Bose–Hubbard model on the chain at filling 2/3

Each site of the infinite chain holds any number of bosons, n = b†b. A site has 2 neighbours.
H = −Σ_⟨ij⟩ K_ij + Σ u_i, with K_ij = b_i†b_j + h.c. and u = 10n(n − 1).
Bound e, the lowest energy per site at mean density ⟨n⟩ = 2/3.

Bounds and percentage ranges are rounded outwards (lower ends down, upper ends up). Gaps and other percentages come from the printed numbers.

Anderson's bound writes H as a sum of overlapping cluster Hamiltonians h, each at least its lowest level. A chemical potential handles the density: replacing u by v = u − 1.23n shifts e by −0.82. Each h conserves N = Σ n, so small N can be diagonalized (levels at or near the minimum are rounded down, to certified floors). For the tail of large N, h is bounded by a sum of one-site floors, since ±K_ij ≤ n_i + n_j.
A bond has h = −K₁₂ + ½(v₁ + v₂). On |1, 1⟩, |2, 0⟩ (symmetrized) it is [−1.23, −2; −2, 8.77]. For N = 0…2 the lowest levels are 0, −1.6151, −1.6152. For whole n the floor is 5n² − 6.615n ≥ 8n − 9.615 on each end, so h ≥ 8N − 19.23, which is at least 4.77 from N = 3 on. So e ≥ 0.82 − 1.6152 ≥ −0.796.

For the star of bonds around a site, let h be 0.54u − 0.64n at the centre, plus the mean of 0.46u − 0.62n − K over its 2 neighbours. For N = 0…3 the lowest levels are 0, −1.201, −1.626, −1.552. For whole n the floor is 5.4n² − 7.04n ≥ 3n − 4.64 on the centre and 2.3n² − 3.11n ≥ 3n − 3.81 on each of 2 tips, so h ≥ 3N − 12.26, which is at least −0.26 from N = 4 on. The stars add up to H with u replaced by u − 1.26n, so e ≥ 0.84 − 1.626 ≥ −0.786.

Trial states bound e from above. The best Gutzwiller product of one-site states that was found has probabilities P(0), P(1), … ≈ 0.337, 0.659, 0.004, <0.001, … with |⟨b⟩| = 0.54. From its unrounded amplitudes, on-site energy 0.076 and hopping −0.588 give e ≤ −0.512. Products of clusters of 2 sites, holding 1/2 of the bonds, give −0.568. Matrix-product states of bond dimension 2, 4, 8 and 12 give −0.633, −0.650, −0.653 and −0.653.

In the table, a cluster's bonds first have equal weights within a class, each with its share of its ends. Then each u, n and bond gets its own weight. The chemical potential is optimized for every entry. Sectors up to the listed N are certified one by one, on symmetric states, which hold the lowest level by Perron–Frobenius. Gaps from the reweighted bounds to −0.653 are relative to T = 0.750, the size of the hopping energy in the matrix-product state.
clusters | sites | N ≤ | states in the largest sector | e ≥ (equal) | e ≥ (reweighted) | gap | seconds
bonds | 2 | 24 | 13 | −0.796 | −0.796 | 19% | 0.06
stars | 3 | 5 | 12 | −0.787 | −0.786 | 18% | 0.06
4 consecutive sites | 4 | 7 | 60 | −0.708 | −0.704 | 6.8% | 0.08
5 consecutive sites | 5 | 8 | 255 | −0.699 | −0.688 | 4.7% | 0.2
6 consecutive sites | 6 | 9 | 1001 | −0.705 | −0.686 | 4.4% | 0.4
7 consecutive sites | 7 | 10 | 4032 | −0.685 | −0.673 | 2.7% | 0.7
8 consecutive sites | 8 | 12 | 25236 | −0.682 | −0.669 | 2.1% | 4
9 consecutive sites | 9 | 13 | 101850 | −0.685 | −0.669 | 2.1% | 39

Once averaged over the lattice's symmetries, a state has the same ⟨n⟩, ⟨u⟩ and ⟨K⟩ throughout each class, and reweighting exploits that. The optimum of the equally weighted 9 consecutive sites has these uncertified averages:
part | averages | its best share of the class's u or K
α: 2 sites of degree 1 | ⟨n⟩ = 0.67, ⟨u⟩ = 0.089 | 0.03
β: 2 sites of degree 2 | ⟨n⟩ = 0.63, ⟨u⟩ = 0.102 | 0.12
γ: 2 sites of degree 2 | ⟨n⟩ = 0.70, ⟨u⟩ = 0.097 | 0.26
δ: 2 sites of degree 2 | ⟨n⟩ = 0.69, ⟨u⟩ = 0.098 | 0.38
ε: 1 site of degree 2 | ⟨n⟩ = 0.64, ⟨u⟩ = 0.100 | 0.21
2 bonds α–β | ⟨K⟩ = 0.89 | 0.06
2 bonds β–γ | ⟨K⟩ = 0.78 | 0.19
2 bonds γ–δ | ⟨K⟩ = 0.69 | 0.33
2 bonds δ–ε | ⟨K⟩ = 0.78 | 0.42
After reweighting, ⟨u⟩ = 0.098 on sites and ⟨K⟩ = 0.77 on bonds. Leaving the weights of n, of u or of the bonds unoptimized gives −0.674, −0.677 or −0.683. With all weights free, also making equivalent sites agree on every P(n) up to n = 4 adds nothing visible. At the reweighted optimum (−0.669) the 9-site cluster has N = 6, and P(n) ≈ 0.338, 0.657, 0.005, <0.001, … on a site of degree 2, against 0.338, 0.657, 0.005, <0.001, … in the matrix-product state. Thus −0.669 ≤ e ≤ −0.653, and the Gutzwiller bound is too high by 18% to 21% of T.

With the hopping scaled by s, using reweighted 7 consecutive sites:
s | e ≥ | Gutzwiller e ≤ | its largest |⟨b⟩|
1/4 | −0.149 | −0.114 | 0.49
1/2 | −0.311 | −0.238 | 0.50
3/4 | −0.486 | −0.370 | 0.52
5/4 | −0.872 | −0.664 | 0.56
3/2 | −1.081 | −0.828 | 0.58
2 | −1.528 | −1.190 | 0.62
As e is concave in s, the true hopping energy at s = 1 is at least (−1.081 + 0.653)/0.5 = −0.856 and at most (−0.653 + 0.311)/0.5 = −0.684.